A ring of 22 squares around 1/10 of a flux quantum

· A B · · · ·
· C D E F · ·
G H ○ I J K L
M N ○ ○ ○ ○ O
P Q R S T U V

A flux f = 1/10 threads the hole ○, and the lettered unit squares are field-free, with Neumann walls. Bound the lowest eigenvalue λ₁ of the continuum magnetic Laplacian.

Bounds, including those on the difference between two levels, are rounded outwards (lower ones down, upper ones up). Gaps and that difference come from the printed bounds.

For an upper bound, let ψ have constant modulus, and let its phase change only across the strips from the hole to the outside: K, O, R, S, T and U of length 1; BD, EI, FJ, GH and MN of length 2; IJKL of length 4. They cross at right angles in I, J and K, and add like resistors, to Σ1/length = 35/4, so λ₁ ≤ (π/5)²/(22×35/4) ≤ 0.00206.

From below, split ψ into its means on the squares and a remainder, which costs at least π². That gives 1/λ₁ ≤ 1/a + 1/π², where a is the lowest level of the squares' graph Laplacian, with the phase π/5 on QR. Less 0.00127, that matrix has these Gaussian pivots:

square | neighbours | diagonal | pivot
A | B C | 1.99873 | 1.999
B | A D | 1.99873 | 1.498
C | A D H | 2.99873 | 2.331
D | B C E | 2.99873 | 1.568
E | D F I | 2.99873 | 2.361
F | E J | 1.99873 | 1.575
G | H M | 1.99873 | 1.999
H | C G N | 2.99873 | 1.789
I | E J | 1.99873 | 1.440
J | F I K | 2.99873 | 1.221
K | J L | 1.99873 | 1.180
L | K O | 1.99873 | 1.151
M | G N P | 2.99873 | 2.346
N | H M Q | 2.99873 | 1.664
O | L V | 1.99873 | 1.121
P | M Q | 1.99873 | 1.383
Q | N P R | 2.99873 | 1.099
R | Q S | 1.99873 | 1.089
S | R T | 1.99873 | 1.081
T | S U | 1.99873 | 1.073
U | T V | 1.99873 | 1.067
V | O U | 1.99873 | 3.8×10⁻⁵

All 22 are positive, so a > 0.00127 and λ₁ ≥ 0.00126. On Crouzeix–Raviart triangles of diameter h:

h | edges | Liu's bound | linear Ritz | gap/Ritz | time
1 | 150 | 0.00138 | 0.00167 | 17% | 30 ms
1/2 | 564 | 0.00145 | 0.00157 | 7.6% | 70 ms
1/4 | 2184 | 0.001485 | 0.001531 | 3.0% | 0.1 s
1/8 | 8592 | 0.001498 | 0.001517 | 1.3% | 0.4 s

Given Liu's bound on a higher level, Lehmann–Goerisch with quartic elements encloses two.

f | graph bound | given | λ₁ | λ₂ | strips' bound
1/16 | 0.000496 | λ₃ ≥ 0.175 | 0.0005896 to 0.0005897 | 0.1354 to 0.1355 | π²/12320 ≤ 0.000802
1/10 | 0.00126 | λ₃ ≥ 0.185 | 0.001507 to 0.001508 | 0.1263 to 0.1264 | 2π²/9625 ≤ 0.00206
1/8 | 0.00197 | λ₃ ≥ 0.193 | 0.002352 to 0.002353 | 0.1201 to 0.1202 | π²/3080 ≤ 0.00321
1/4 | 0.00783 | λ₃ ≥ 0.232 | 0.009283 to 0.009284 | 0.09061 to 0.09062 | π²/770 ≤ 0.0129
3/8 | 0.0169 | λ₃ ≥ 0.27 | 0.02004 to 0.02005 | 0.06596 to 0.06598 | 9π²/3080 ≤ 0.0289
7/16 | 0.0218 | λ₃ ≥ 0.285 | 0.02568 to 0.02569 | 0.05683 to 0.05684 | 7π²/1760 ≤ 0.0393
1/2 | 0.0244 | λ₃ ≥ 0.292 | 0.02853 to 0.02854 | 0.05281 to 0.05282 | 2π²/385 ≤ 0.0513

At f = 1/2 they avoid crossing by 0.0242 to 0.0243, and the lower quartic state has these probabilities, in percent and uncertified:

   ·  7.5  7.3    ·    ·    ·    ·
   ·  7.3  7.0  6.1  5.3    ·    ·
 6.9  6.9    ○  5.7  4.7  3.1  1.8
 6.4  6.1    ○    ○    ○    ○  0.8
 6.0  5.2  3.5  1.7  0.5 <0.1  0.2